BHe⁵⁺ at a bond length of 0.3: a two-sided bound from Temple's inequality, with a James–Coolidge function

Electrons 1 and 2 move around two fixed nuclei on the z axis: A, of charge 5, at z = −0.15, and B, of charge 2, at z = 0.15. The boron nucleus is A, not B. Electron 1's distances from them are a₁ and b₁, electron 2's are a₂ and b₂, u is the distance between the electrons, and ∇ acts on the coordinates of both. E is the ground-state energy. In atomic units, without the constant Coulomb energy between A and B,
  H = −∇²/2 + V, with V = −5/a₁ − 5/a₂ − 2/b₁ − 2/b₂ + 1/u.
The task is to bound E from both sides, without a basis set. Proved bounds are rounded outwards at each step, starting from unrounded values, and the window comes from the printed bounds.

Use the prolate spheroidal coordinates λ₁ = (a₁ + b₁)/0.3 and μ₁ = (a₁ − b₁)/0.3, let p₁ = λ₁² − μ₁², and likewise for electron 2, so that V = 1/u − 140λ₁/(3p₁) − 140λ₂/(3p₂) + 20μ₁/p₁ + 20μ₂/p₂. The ground state is unique and positive, so it is a function of λ₁, μ₁, λ₂, μ₂ and u that is symmetric in 1 and 2. With Δ = ∇²,
  |∇λ₁|² = 400(λ₁² − 1)/(9p₁), |∇μ₁|² = 400(1 − μ₁²)/(9p₁), |∇u|² = 2, Δλ₁ = 800λ₁/(9p₁), Δμ₁ = −800μ₁/(9p₁), Δu = 4/u,
  ∇λ₁·∇u = (λ₁(p₁ − λ₂² − μ₂² + 400u²/9) + 2λ₂μ₁μ₂)/(2up₁),
  ∇μ₁·∇u = −(μ₁(−p₁ − λ₂² − μ₂² + 400u²/9) + 2λ₁λ₂μ₂)/(2up₁),
and likewise with 1 and 2 exchanged. The other products of gradients are 0.

Let E₁ be the next level among states of this form. On these states (H − E)(H − E₁) ≥ 0, as no level lies between. For a trial state with mean ⟨H⟩ < E₁ and variance σ² = ⟨H²⟩ − ⟨H⟩², that gives
  ⟨H⟩ − σ²/(E₁ − ⟨H⟩) ≤ E ≤ ⟨H⟩ (Temple's inequality).
E₁ may be replaced by a proved lower bound that is still above ⟨H⟩, but not by a variational estimate, which is too high. So first bound E₁ from below.

Leaving out the repulsion can only lower each level, and leaves sums of two orbital energies. The two orbitals have opposite angular momenta about the axis, and a larger angular momentum costs more. The lowest such state of this form is 1σ², and every other is at least as high as 1σ2σ or 1π².

To bound the orbital energies from below, let T = (k² − ∇²)/2 for one electron, and let −U be its attraction to the nuclei. By the Birman–Schwinger principle, it has as many levels below −k²/2 as kT⁻¹U has eigenvalues above k. For one nucleus of charge Z, that operator's eigenvalues are Z/n, and its eigenfunctions are the Sturmians of shell n, which are hydrogen-like orbitals that all have the exponent k. Keep the shells n ≤ N on each nucleus, and raise its other eigenvalues to Z/(N + 1). The result is the constant 7/(N + 1) plus an operator of finite rank, whose eigenvalues come from the Sturmians' overlaps, such as (1 + kR) exp(−kR) for two 1s Sturmians a distance R apart. Solving for k, separately for each parity in x and y, gives these lower bounds:
  orbital | N = 1 | N = 2 | N = 3
  1σ | −19.67 | −19.12 | −18.98
  2σ | −7.83 | −6.95 | −6.83
  1π | −6.13 | −5.89 | −5.86
Those for N = 3 were verified in interval arithmetic. They give −25.81 for 1σ2σ and −11.72 for 1π², which proves E₁ ≥ −25.81.

Now take ψ = P exp(−S), with P a polynomial and S = α(λ₁ + λ₂) + β(μ₁ + μ₂). Then
  Hψ = (WP + ∇S·∇P − ΔP/2) exp(−S), with W = V + ΔS/2 − |∇S|²/2.
If every term of P has a factor 1 + u/2 or u², the pole 1/u cancels. The variance is the mean square of Hψ/ψ − ⟨H⟩, the deviation of the local energy. The tables of regions show where that is large, but do not steer the search. Each round screens the unused terms in a fixed list of 46, with rough integrals and exponents. It shortlists the three that look best and, at random, up to three that look poorer, optimizes these more accurately, and keeps whichever gives the least σ². From round 4 on, it also keeps the runner-up, not counting near-ties, if that cuts σ² by a further 12% or so. For each state that is kept, P is optimized again after S is rounded. These rounds are only computed, and the last state is then treated rigorously.

Start with S = 0.88(λ₁ + λ₂) + 0.57(μ₁ + μ₂) and P = 1 + u/2.
Then ⟨H⟩ ≈ −34.34 and σ² ≈ 9.9. Temple's correction is about 9.9/8.5 ≈ 1.2.

Round 1. Of five regions, which may overlap, these have the largest shares of the variance:
  region | probability | share of σ² | mean deviation there
  an electron within 0.1 of a nucleus | 19% | 69% | −1
  μ₁μ₂ > 0.4 | 17% | 18% | −1.1
  μ₁μ₂ < −0.4 | 8% | 29% | −3
With the parameters that minimize σ² for each shortlisted term:
  term | its coefficient | ⟨H⟩ | σ²
  u³ | no gain (meaning under about 1%)
  (1 + u/2)(λ₁μ₁² + λ₂μ₂²) | 0.076 | −34.40 | 3.41
  (1 + u/2)(μ₁² + μ₂²) | 0.10 | −34.43 | 1.34
  (1 + u/2)(λ₁μ₂² + λ₂μ₁²) | 0.033 | −34.42 | 3.34
  u²(μ₁²μ₂ + μ₁μ₂²) | −0.11 | −34.34 | 9.72
Keep (1 + u/2)(μ₁² + μ₂²). Rounded, S = 0.87(λ₁ + λ₂) + 0.47(μ₁ + μ₂) and P = (1 + u/2)(1 + 0.1(μ₁² + μ₂²)).
Then ⟨H⟩ ≈ −34.43 and σ² ≈ 1.4. Temple's correction is about 1.4/8.6 ≈ 0.16.

Round 2. Of five regions, which may overlap, these have the largest shares of the variance:
  region | probability | share of σ² | mean deviation there
  u < 0.2 | 11% | 27% | −1.3
  an electron within 0.1 of a nucleus | 18% | 30% | −0.2
  μ₁μ₂ > 0.4 | 16% | 23% | −0.7
With the parameters that minimize σ² for each shortlisted term:
  term | its coefficient | ⟨H⟩ | σ²
  u² | −0.30 | −34.452 | 0.535
  u³ | −0.22 | −34.446 | 0.975
  u²(λ₁ + λ₂) | −0.034 | −34.446 | 0.916
  u³(μ₁² + μ₂²) | −0.061 | −34.438 | 1.28
  (1 + u/2)(μ₁³ + μ₂³) | 0.016 | −34.435 | 1.13
  u⁴ | −0.12 | −34.441 | 1.21
Keep u². Rounded, S = 0.854(λ₁ + λ₂) + 0.473(μ₁ + μ₂) and P = (1 + u/2)(1 + 0.1(μ₁² + μ₂²)) − 0.3u².
Then ⟨H⟩ ≈ −34.452 and σ² ≈ 0.54. Temple's correction is about 0.54/8.6 ≈ 0.063.

Round 3. Of five regions, which may overlap, these have the largest shares of the variance:
  region | probability | share of σ² | mean deviation there
  u < 0.2 | 12% | 22% | −0.5
  an electron within 0.1 of a nucleus | 19% | 47% | −0.3
  μ₁μ₂ > 0.4 | 17% | 20% | within ±0.05
With the parameters that minimize σ² for each shortlisted term:
  term | its coefficient | ⟨H⟩ | σ²
  u²(μ₁³ + μ₂³) | 0.048 | −34.452 | 0.422
  (1 + u/2)(μ₁³ + μ₂³) | 0.014 | −34.452 | 0.358
  u³ | 0.18 | −34.453 | 0.455
  u³(λ₁μ₁ + λ₂μ₂) | no gain
Keep (1 + u/2)(μ₁³ + μ₂³). Rounded, S = 0.854(λ₁ + λ₂) + 0.488(μ₁ + μ₂) and P = (1 + u/2)(1 + 0.11(μ₁² + μ₂²) + 0.014(μ₁³ + μ₂³)) − 0.3u².
Then ⟨H⟩ ≈ −34.452 and σ² ≈ 0.37. Temple's correction is about 0.37/8.6 ≈ 0.043.

Round 4. Of five regions, which may overlap, these have the largest shares of the variance:
  region | probability | share of σ² | mean deviation there
  u < 0.2 | 12% | 25% | −0.4
  an electron within 0.1 of a nucleus | 19% | 38% | 0.1
  μ₁μ₂ > 0.4 | 17% | 30% | 0.2
With the parameters that minimize σ² for each shortlisted term:
  term | its coefficient | ⟨H⟩ | σ²
  u⁴ | 0.080 | −34.453 | 0.312
  (1 + u/2)(λ₁μ₁ + λ₂μ₂) | 0.011 | −34.454 | 0.310
  u³ | 0.17 | −34.453 | 0.288
  (1 + u/2)(λ₁μ₁μ₂ + λ₂μ₁μ₂) | no gain
The table's best two together give σ² ≈ 0.242.
Keep u³ and (1 + u/2)(λ₁μ₁ + λ₂μ₂). Rounded, S = 0.85(λ₁ + λ₂) + 0.49(μ₁ + μ₂) and P = (1 + u/2)(1 + 0.11(μ₁² + μ₂²) + 0.014(μ₁³ + μ₂³) + 0.009(λ₁μ₁ + λ₂μ₂)) − 0.44u² + 0.16u³.
Then ⟨H⟩ ≈ −34.455 and σ² ≈ 0.25. Temple's correction is about 0.25/8.6 ≈ 0.029.

Round 5. Of five regions, which may overlap, these have the largest shares of the variance:
  region | probability | share of σ² | mean deviation there
  u < 0.2 | 12% | 24% | −0.1
  an electron within 0.1 of a nucleus | 19% | 46% | 0.1
  μ₁μ₂ > 0.4 | 17% | 31% | 0.2
With the parameters that minimize σ² for each shortlisted term:
  term | its coefficient | ⟨H⟩ | σ²
  u²(μ₁² + μ₂²) | −0.030 | −34.455 | 0.218
  u³(μ₁² + μ₂²) | −0.030 | −34.455 | 0.225
  (1 + u/2)(λ₁μ₁² + λ₂μ₂²) | −0.0028 | −34.455 | 0.240
One more, within 2% of the best, is left out of the table.
Keep u²(μ₁² + μ₂²). Rounded, S = 0.85(λ₁ + λ₂) + 0.49(μ₁ + μ₂) and P = (1 + u/2)(1 + 0.11(μ₁² + μ₂²) + 0.0148(μ₁³ + μ₂³) + 0.009(λ₁μ₁ + λ₂μ₂)) − 0.42u² + 0.166u³ − 0.03u²(μ₁² + μ₂²).
Then ⟨H⟩ ≈ −34.455 and σ² ≈ 0.23. Temple's correction is about 0.23/8.6 ≈ 0.027.

Round 6. With the parameters that minimize σ² for each shortlisted term:
  term | its coefficient | ⟨H⟩ | σ²
  (1 + u/2)(λ₁²λ₂ + λ₁λ₂²) | −0.00036 | −34.456 | 0.193
  (1 + u/2)(λ₁μ₂ + λ₂μ₁) | −0.0039 | −34.456 | 0.202
  (1 + u/2)(λ₁μ₂² + λ₂μ₁²) | 0.0017 | −34.455 | 0.216
  (1 + u/2)(λ₁²μ₁ + λ₂²μ₂) | no gain
  μ₁μ₂(1 + u/2) | −0.0090 | −34.455 | 0.206
  u³(μ₁²μ₂ + μ₁μ₂²) | no gain
Keep (1 + u/2)(λ₁²λ₂ + λ₁λ₂²). Rounded, S = 0.845(λ₁ + λ₂) + 0.492(μ₁ + μ₂) and P = (1 + u/2)(1 + 0.113(μ₁² + μ₂²) + 0.016(μ₁³ + μ₂³) + 0.009(λ₁μ₁ + λ₂μ₂) − 0.0004(λ₁²λ₂ + λ₁λ₂²)) − 0.45u² + 0.2u³ − 0.04u²(μ₁² + μ₂²).
Then ⟨H⟩ ≈ −34.455 and σ² ≈ 0.20. Temple's correction is about 0.20/8.6 ≈ 0.023.

Round 7. Of five regions, which may overlap, these have the largest shares of the variance:
  region | probability | share of σ² | mean deviation there
  u < 0.2 | 12% | 26% | within ±0.05
  an electron within 0.1 of a nucleus | 19% | 49% | 0.1
  μ₁μ₂ > 0.4 | 17% | 34% | 0.2
With the parameters that minimize σ² for each shortlisted term:
  term | its coefficient | ⟨H⟩ | σ²
  u²(λ₁²μ₂ + λ₂²μ₁) | −0.00054 | −34.456 | 0.189
  (1 + u/2)(λ₁λ₂μ₁ + λ₁λ₂μ₂) | −0.0023 | −34.456 | 0.174
  u²(λ₁μ₂² + λ₂μ₁²) | no gain
  μ₁μ₂(1 + u/2) | −0.0096 | −34.456 | 0.178
  (1 + u/2)(λ₁μ₂² + λ₂μ₁²) | no gain
One more, within 2% of the best, is left out of the table.
Keep (1 + u/2)(λ₁λ₂μ₁ + λ₁λ₂μ₂). Rounded, S = 0.844(λ₁ + λ₂) + 0.493(μ₁ + μ₂) and P = (1 + u/2)(1 + 0.113(μ₁² + μ₂²) + 0.016(μ₁³ + μ₂³) + 0.015(λ₁μ₁ + λ₂μ₂) − 0.0005(λ₁²λ₂ + λ₁λ₂²) − 0.002(λ₁λ₂μ₁ + λ₁λ₂μ₂)) − 0.45u² + 0.23u³ − 0.04u²(μ₁² + μ₂²).
Then ⟨H⟩ ≈ −34.456 and σ² ≈ 0.17. Temple's correction is about 0.17/8.6 ≈ 0.020.

Round 8. With the parameters that minimize σ² for each shortlisted term:
  term | its coefficient | ⟨H⟩ | σ²
  (1 + u/2)(μ₁²μ₂ + μ₁μ₂²) | no gain
  u³(λ₁μ₂ + λ₂μ₁) | no gain
  u⁴ | −0.094 | −34.456 | 0.166
  u³(λ₁μ₁ + λ₂μ₂) | −0.0050 | −34.456 | 0.171
  μ₁μ₂(1 + u/2) | −0.0086 | −34.456 | 0.162
One more, within 2% of the best, is left out of the table.
Keep μ₁μ₂(1 + u/2). Rounded, S = 0.843(λ₁ + λ₂) + 0.494(μ₁ + μ₂) and P = (1 + u/2)(1 + 0.114(μ₁² + μ₂²) + 0.016(μ₁³ + μ₂³) + 0.015(λ₁μ₁ + λ₂μ₂) − 0.0005(λ₁²λ₂ + λ₁λ₂²) − 0.002(λ₁λ₂μ₁ + λ₁λ₂μ₂) − 0.008μ₁μ₂) − 0.47u² + 0.24u³ − 0.05u²(μ₁² + μ₂²).
Then ⟨H⟩ ≈ −34.456 and σ² ≈ 0.16. Temple's correction is about 0.16/8.6 ≈ 0.019.

Round 9. Of five regions, which may overlap, these have the largest shares of the variance:
  region | probability | share of σ² | mean deviation there
  u < 0.2 | 12% | 29% | within ±0.05
  an electron within 0.1 of a nucleus | 19% | 47% | within ±0.05
  μ₁μ₂ > 0.4 | 17% | 38% | 0.1
With the parameters that minimize σ² for each shortlisted term:
  term | its coefficient | ⟨H⟩ | σ²
  u²(λ₁ + λ₂) | 0.029 | −34.457 | 0.148
  (1 + u/2)(μ₁²μ₂ + μ₁μ₂²) | −0.0048 | −34.456 | 0.153
  u⁴ | −0.10 | −34.456 | 0.153
  (1 + u/2)(μ₁ + μ₂) | no gain
Keep u²(λ₁ + λ₂). Rounded, S = 0.841(λ₁ + λ₂) + 0.496(μ₁ + μ₂) and P = (1 + u/2)(1 + 0.114(μ₁² + μ₂²) + 0.016(μ₁³ + μ₂³) + 0.016(λ₁μ₁ + λ₂μ₂) − 0.0008(λ₁²λ₂ + λ₁λ₂²) − 0.002(λ₁λ₂μ₁ + λ₁λ₂μ₂) − 0.01μ₁μ₂) − 0.53u² + 0.12u³ − 0.05u²(μ₁² + μ₂²) + 0.03u²(λ₁ + λ₂).
Then ⟨H⟩ ≈ −34.456 and σ² ≈ 0.15. Temple's correction is about 0.15/8.6 ≈ 0.017.

Round 10. With the parameters that minimize σ² for each shortlisted term:
  term | its coefficient | ⟨H⟩ | σ²
  u²(λ₁μ₂ + λ₂μ₁) | no gain
  (1 + u/2)(μ₁²μ₂ + μ₁μ₂²) | −0.0051 | −34.457 | 0.138
  u⁴ | −0.12 | −34.457 | 0.135
  u³(λ₁ + λ₂) | −0.017 | −34.457 | 0.139
  (1 + u/2)(λ₁² + λ₂²) | no gain
Keep u⁴. Rounded, S = 0.841(λ₁ + λ₂) + 0.496(μ₁ + μ₂) and P = (1 + u/2)(1 + 0.114(μ₁² + μ₂²) + 0.016(μ₁³ + μ₂³) + 0.016(λ₁μ₁ + λ₂μ₂) − 0.0008(λ₁²λ₂ + λ₁λ₂²) − 0.002(λ₁λ₂μ₁ + λ₁λ₂μ₂) − 0.01μ₁μ₂) − 0.62u² + 0.3u³ − 0.05u²(μ₁² + μ₂²) + 0.033u²(λ₁ + λ₂) − 0.12u⁴.
Then ⟨H⟩ ≈ −34.457 and σ² ≈ 0.14. Temple's correction is about 0.14/8.6 ≈ 0.016.

Round 11. Of five regions, which may overlap, these have the largest shares of the variance:
  region | probability | share of σ² | mean deviation there
  u < 0.2 | 12% | 27% | within ±0.05
  an electron within 0.1 of a nucleus | 19% | 50% | within ±0.05
  μ₁μ₂ > 0.4 | 17% | 35% | 0.1
With the parameters that minimize σ² for each shortlisted term:
  term | its coefficient | ⟨H⟩ | σ²
  u³(μ₁² + μ₂²) | 0.039 | −34.457 | 0.132
  (1 + u/2)(μ₁²μ₂ + μ₁μ₂²) | −0.0050 | −34.457 | 0.126
  λ₁λ₂u² | 0.0074 | −34.457 | 0.129
  λ₁λ₂(1 + u/2) | no gain
Keep (1 + u/2)(μ₁²μ₂ + μ₁μ₂²). Rounded, S = 0.842(λ₁ + λ₂) + 0.495(μ₁ + μ₂) and P = (1 + u/2)(1 + 0.112(μ₁² + μ₂²) + 0.016(μ₁³ + μ₂³) + 0.015(λ₁μ₁ + λ₂μ₂) − 0.00082(λ₁²λ₂ + λ₁λ₂²) − 0.0023(λ₁λ₂μ₁ + λ₁λ₂μ₂) − 0.017μ₁μ₂ − 0.005(μ₁²μ₂ + μ₁μ₂²)) − 0.6u² + 0.3u³ − 0.04u²(μ₁² + μ₂²) + 0.03u²(λ₁ + λ₂) − 0.1u⁴.
Then ⟨H⟩ ≈ −34.457 and σ² ≈ 0.13. Temple's correction is about 0.13/8.6 ≈ 0.015.

Round 12. With the parameters that minimize σ² for each shortlisted term:
  term | its coefficient | ⟨H⟩ | σ²
  λ₁λ₂u² | 0.0069 | −34.457 | 0.120
  u²(λ₁μ₂² + λ₂μ₁²) | no gain
  u³(μ₁² + μ₂²) | 0.034 | −34.457 | 0.123
  u²(λ₁μ₂ + λ₂μ₁) | no gain
One more, within 2% of the best, is left out of the table.
Keep λ₁λ₂u². Rounded, S = 0.84(λ₁ + λ₂) + 0.493(μ₁ + μ₂) and P = (1 + u/2)(1 + 0.112(μ₁² + μ₂²) + 0.015(μ₁³ + μ₂³) + 0.014(λ₁μ₁ + λ₂μ₂) − 0.001(λ₁²λ₂ + λ₁λ₂²) − 0.002(λ₁λ₂μ₁ + λ₁λ₂μ₂) − 0.02μ₁μ₂ − 0.005(μ₁²μ₂ + μ₁μ₂²)) − 0.6u² + 0.39u³ − 0.05u²(μ₁² + μ₂²) + 0.016u²(λ₁ + λ₂) − 0.17u⁴ + 0.007λ₁λ₂u².
Then ⟨H⟩ ≈ −34.457 and σ² ≈ 0.12. Temple's correction is about 0.12/8.6 ≈ 0.014.
One more round still finds a gain, but only 12 rounds were planned, so stop here.

For the last state kept, Neumann's expansion of 1/u reduces the integrals to one dimension, where they were enclosed in interval arithmetic. One term of (Hψ)² has a factor 1/u², which that expansion can't treat. It is the square of a vector's component along the line between the electrons, and where they are close it was bounded by the whole vector's square, which adds a little to the variance. The result is ⟨H⟩ ≈ −34.45672 and σ² ≤ 0.126. Temple's correction is at most 0.126/8.64 ≤ 0.0146, which proves −34.4714 ≤ E ≤ −34.4567, a window of 0.015.